IMS localization for a quartic double well

(a) A particle on the line has H = −d²/dx² + V with V = 2x⁴ + x³/8 − 9x² (ħ²/2m = 1). E₀ is its lowest energy. Bound E₀ from below by treating each well separately.
(b) As in (a), with V = 2x⁴ + x³/4 − 9x².

Bounds are rounded outwards (lower ones down, upper ones up), and the cost α′² is rounded up. Gaps and percentages come from the rounded numbers as printed.

(a) Let J₊ = sin α and J₋ = cos α, where α rises linearly from 0 to π/2 across |x| < L. Then H = ΣJ(H − α′²)J. On each piece, −d²/dx² ≥ W′ − W² can use its own W; put U = V + W′ − W². With L = 1/2, the cost inside is α′² = π²/4 < 5/2.

Left piece. W = −4x²/3 − 5x/6 + 3/2 gives U = 2x⁴/9 − 151x³/72 − 205x²/36 − x/6 − 37/12. For x = −1/2 − t with t ≥ 0, U = 2t⁴/9 + 61t³/24 − 319t²/144 − 123t/32 − 2389/576, and
  U + 112/15 = (t − 1)²(2t²/9 + 215t/72 + 1691/576) + (115/192)(t − 4/5)² ≥ 0
For |x| ≤ 1/2,
  U + 39/8 = (1/2 − x)[(x + 1/2)[(x + 1/2)(53/24 − 2x/9) + 653/144] + 199/288] + 7/192 ≥ 0
The piece's bound is min(−112/15, −39/8 − 5/2) = −112/15.

Right piece. W = 4x²/3 − x − 1 gives U = 2x⁴/9 + 67x³/24 − 22x²/3 + 2x/3 − 2. For x = 1/2 + t with t ≥ 0, U = 2t⁴/9 + 233t³/72 − 45t²/16 − 1285t/288 − 1807/576, and
  U + 279/40 = (t − 1)²(2t²/9 + 265t/72 + 259/192) + (1715/576)(t − 32/35)² ≥ 0
For |x| ≤ 1/2,
  U + 37/8 = 2x⁴/9 + 67x³/24 − 22x²/3 + 2x/3 + 21/8 = (x + 1/2)[(1/2 − x)[(1/2 − x)(2x/9 + 209/72) + 839/144] + 131/96] + 71/576 ≥ 0
The piece's bound is min(−279/40, −37/8 − 5/2) = −57/8. Hence E₀ ≥ −112/15 > −7.47.

Upper bound. The mean energy of any trial state is at least E₀. Take ψ = φ = e^(−2(x + 11/8)²), so that ψ′/φ = −4x − 11/2. Averaging over the normalized φ², x is Gaussian with mean −11/8 and variance 1/8, so ⟨x⟩ = −11/8, ⟨x²⟩ = 129/64, ⟨x³⟩ = −1595/512 and ⟨x⁴⟩ = 20641/4096. Then
  kinetic = ⟨16x² + 44x + 121/4⟩ = 129/4 − 121/2 + 121/4 = 2
  potential = ⟨2x⁴ + x³/8 − 9x²⟩ = 20641/2048 − 1595/4096 − 1161/64 = −34617/4096
and E₀ ≤ 2 − 34617/4096 = −26425/4096 < −6.45.

So −7.47 ≤ E₀ ≤ −6.45, a gap of 25% of the zero-point energy (4.02). Numerically (uncertified) E₀ ≈ −6.535. On the same scale the lower bound misses it by 23%, and the upper by 2.1%. One quadratic W for the whole line would reach about −10.02 (uncertified).

(b) With L = 1/2, the cost inside is α′² = π²/4 < 5/2.

Left piece. W = −7x²/5 − 4x/5 + 17/10 gives U = x⁴/25 − 199x³/100 − 122x²/25 − 2x/25 − 369/100. For x = −1/2 − t with t ≥ 0, U = t⁴/25 + 207t³/100 − 367t²/200 − 263t/80 − 739/160, and
  U + 123/16 = t(t − 1)²(t/25 + 43/20) + (97/40)(t − 435/388)² + 1283/62080 ≥ 0
For |x| ≤ 1/2,
  U + 26/5 = (1/2 − x)[(x + 1/2)[(x + 1/2)(201/100 − x/25) + 773/200] + 231/400] + 3/800 ≥ 0
The piece's bound is min(−123/16, −26/5 − 5/2) = −77/10.

Right piece. W = x² − x/2 − 1 gives U = x⁴ + 5x³/4 − 29x²/4 + x − 3/2. For x = 1/2 + t with t ≥ 0, U = t⁴ + 13t³/4 − 31t²/8 − 77t/16 − 83/32, and
  U + 57/8 = t⁴ + 13t³/4 − 31t²/8 − 77t/16 + 145/32 = (t − 1)²(t² + 21t/4 + 179/96) + (361/96)(t − 16/19)² ≥ 0
For |x| ≤ 1/2,
  U + 4 = x⁴ + 5x³/4 − 29x²/4 + x + 5/2 = x²(x + 5/8)² + (x + 1/2)(617/128 − 489x/64) + 23/256 ≥ 0
The piece's bound is min(−57/8, −4 − 5/2) = −57/8. Hence E₀ ≥ −77/10 = −7.7.

Upper bound. Take ψ = φ = e^(−2(x + 11/8)²), so that ψ′/φ = −4x − 11/2. Averaging over the normalized φ², x is Gaussian with mean −11/8 and variance 1/8, so ⟨x⟩ = −11/8, ⟨x²⟩ = 129/64, ⟨x³⟩ = −1595/512 and ⟨x⁴⟩ = 20641/4096. Then
  kinetic = ⟨16x² + 44x + 121/4⟩ = 129/4 − 121/2 + 121/4 = 2
  potential = ⟨2x⁴ + x³/4 − 9x²⟩ = 20641/2048 − 1595/2048 − 1161/64 = −9053/1024
and E₀ ≤ 2 − 9053/1024 = −7005/1024 < −6.84.

So −7.70 ≤ E₀ ≤ −6.84, a gap of 21% of the zero-point energy (4.07). Numerically (uncertified) E₀ ≈ −6.944. On the same scale the lower bound misses it by 19%, and the upper by 2.6%. One quadratic W for the whole line would reach about −10.05 (uncertified).